The magnetization curve of a spin-½ Heisenberg strip with five sites, one triangle and one square per cell

Each cell n ∈ ℤ has spins aₙ, bₙ, cₙ, dₙ and fₙ of length ½ (ħ = 1), and

H = H₀ − h Sᶻ_total, with H₀ = Σₙ [aₙ·bₙ + aₙ·cₙ + bₙ·dₙ + 0.5 (bₙ·fₙ + dₙ·fₙ) + cₙ·dₙ + cₙ·aₙ₊₁ + fₙ·cₙ₊₁].

Bound M, the ground state's Sᶻ per cell, for h ≥ 0.

Bounds on energies, M and h are rounded outwards (lower ones down, upper ones up). Widths come from the printed bounds.

Let e(h) be the ground-state energy per cell. At h = 1, the translates of

K = a₂·b₂ + a₂·c₂ + b₁·d₁ + 0.5 b₁·f₁ + c₁·d₁ + c₁·a₂ + 0.5 d₁·f₁ + f₁·c₂ − aᶻ₂ − 0.6 bᶻ₁ − 0.4 bᶻ₂ − 0.3 cᶻ₁ − 0.7 cᶻ₂ − dᶻ₁ − fᶻ₁

add up to H. The lowest sectors of K begin at −2.945 for total Sᶻ = −½ (35 states), −3.088 for ½ (35), −2.947 for 3/2 (21) and −2.188 for 5/2 (7). So e(1) ≥ −3.088.

Below, L ≤ e comes in the same way from clusters of up to eleven spins, with optimized weights. These are separate certificates, which are not printed, and L(1) = −2.889 improves on the bound from K. A matrix-product state with ⟨H₀⟩ ≤ ε and magnetization m (both rounded safely) gives e ≤ U = ε − hm, rounded up. Reversing all spins shows that M ≥ 0 for h > 0. A ground state at h is a trial state at h′, so (h′ − h)M ≤ U(h) − L(h′), and the best h′ on each side gives the last column. A cluster certificate proves M = 2.5 for h > 3.048.

h | ε | m | U | L | proved M
0 | −2.3377 | 0.5 | −2.3377 | −2.389 | within ±0.55
0.25 | −2.3377 | 0.5 | −2.4627 | −2.497 | 0.29 to 0.57
0.5 | −2.3377 | 0.5 | −2.5877 | −2.62 | 0.39 to 0.61
0.75 | −2.3377 | 0.5 | −2.7127 | −2.75 | 0.43 to 0.70
1 | −2.3377 | 0.5 | −2.8377 | −2.889 | 0.45 to 0.89
1.25 | −1.9819 | 0.8153 | −3.001 | −3.06 | 0.50 to 1.21
1.5 | −1.5777 | 1.1083 | −3.2401 | −3.302 | 0.72 to 1.46
1.75 | −0.9412 | 1.5 | −3.5662 | −3.614 | 1.05 to 1.58
2 | −0.9412 | 1.5 | −3.9412 | −3.966 | 1.30 to 1.66
2.25 | −0.8085 | 1.5591 | −4.3164 | −4.354 | 1.40 to 1.86
2.5 | −0.1982 | 1.8184 | −4.7442 | −4.781 | 1.56 to 2.01
2.75 | 0.3058 | 2.0103 | −5.2225 | −5.246 | 1.76 to 2.19
3 | 1.1478 | 2.3013 | −5.7561 | −5.769 | 2.04 to 2.48
3.25 | 1.75 | 2.5 | −6.375 | −6.375 | 2.5

The trial states stay at m ≈ 1/2 (1/5 of saturation) from h = 0 to 1, but with U − L up to 0.0513 there, M is held only loosely. The trial state at h = 0 has, averaged over n, ⟨aᶻₙ⟩ = 0.306, ⟨bᶻₙ⟩ = −0.218, ⟨cᶻₙ⟩ = −0.242, ⟨dᶻₙ⟩ = 0.261, ⟨fᶻₙ⟩ = 0.392, ⟨aₙ·bₙ⟩ = −0.417, ⟨aₙ·cₙ⟩ = −0.346, ⟨bₙ·dₙ⟩ = −0.515, ⟨bₙ·fₙ⟩ = −0.181, ⟨cₙ·dₙ⟩ = −0.367, ⟨cₙ·aₙ₊₁⟩ = −0.254, ⟨dₙ·fₙ⟩ = 0.145 and ⟨fₙ·cₙ₊₁⟩ = −0.421.

The trial states stay at m ≈ 3/2 (3/5 of saturation) from h = 1.75 to 2, but with U − L up to 0.0478 there, M is held only loosely. The trial state at h = 1.75 has, averaged over n, ⟨aᶻₙ⟩ = 0.355, ⟨bᶻₙ⟩ = 0.418, ⟨cᶻₙ⟩ = −0.077, ⟨dᶻₙ⟩ = 0.359, ⟨fᶻₙ⟩ = 0.444, ⟨aₙ·bₙ⟩ = 0.044, ⟨aₙ·cₙ⟩ = −0.312, ⟨bₙ·dₙ⟩ = 0.040, ⟨bₙ·fₙ⟩ = 0.154, ⟨cₙ·dₙ⟩ = −0.386, ⟨cₙ·aₙ₊₁⟩ = −0.248, ⟨dₙ·fₙ⟩ = 0.176 and ⟨fₙ·cₙ₊₁⟩ = −0.244.

At h = 0.5, the rows 0 and 1 give (−2.389 + 2.5877)/0.5 ≤ M ≤ (−2.5877 + 2.889)/0.5. That interval depends on the cluster (a run of sites in the order a₁, b₁, c₁, d₁, f₁, a₂, …) as follows.

best of up to three clusters of each length, by the sum of both L | L(0) | L(1) | M(0.5) | width, as a part of saturation | time
f₁…a₃ | −2.523 | −3.081 | 0.12 to 0.99 | 35% | 0.1 s
c₁…f₂ | −2.619 | −3.011 | 0 to 0.85 | 34% | 0.3 s
c₁…a₃ | −2.429 | −2.938 | 0.31 to 0.71 | 16% | 0.6 s
b₁…a₃ | −2.427 | −2.9 | 0.32 to 0.63 | 12% | 0.8 s
first table (up to 11 spins) | −2.389 | −2.889 | 0.39 to 0.61 | 8.8% | 1 s

The rounded table can't prove an exactly flat plateau, but it limits how wide one can be. A state of magnetization M has ⟨H₀⟩ ≥ L + hM for every row of the first table. To be a ground state it must lie at or below every trial energy, which is possible only between the fields listed here for chosen values of M.

M | ⟨H₀⟩ ≥ | lowest h | highest h
1/2 | −2.37 | 0 | (−1.9819 + 2.37)/(0.8153 − 0.5) ≤ 1.24
3/2 | −0.966 | (−0.966 + 1.5777)/(1.5 − 1.1083) ≥ 1.56 | (−0.1982 + 0.966)/(1.8184 − 1.5) ≤ 2.42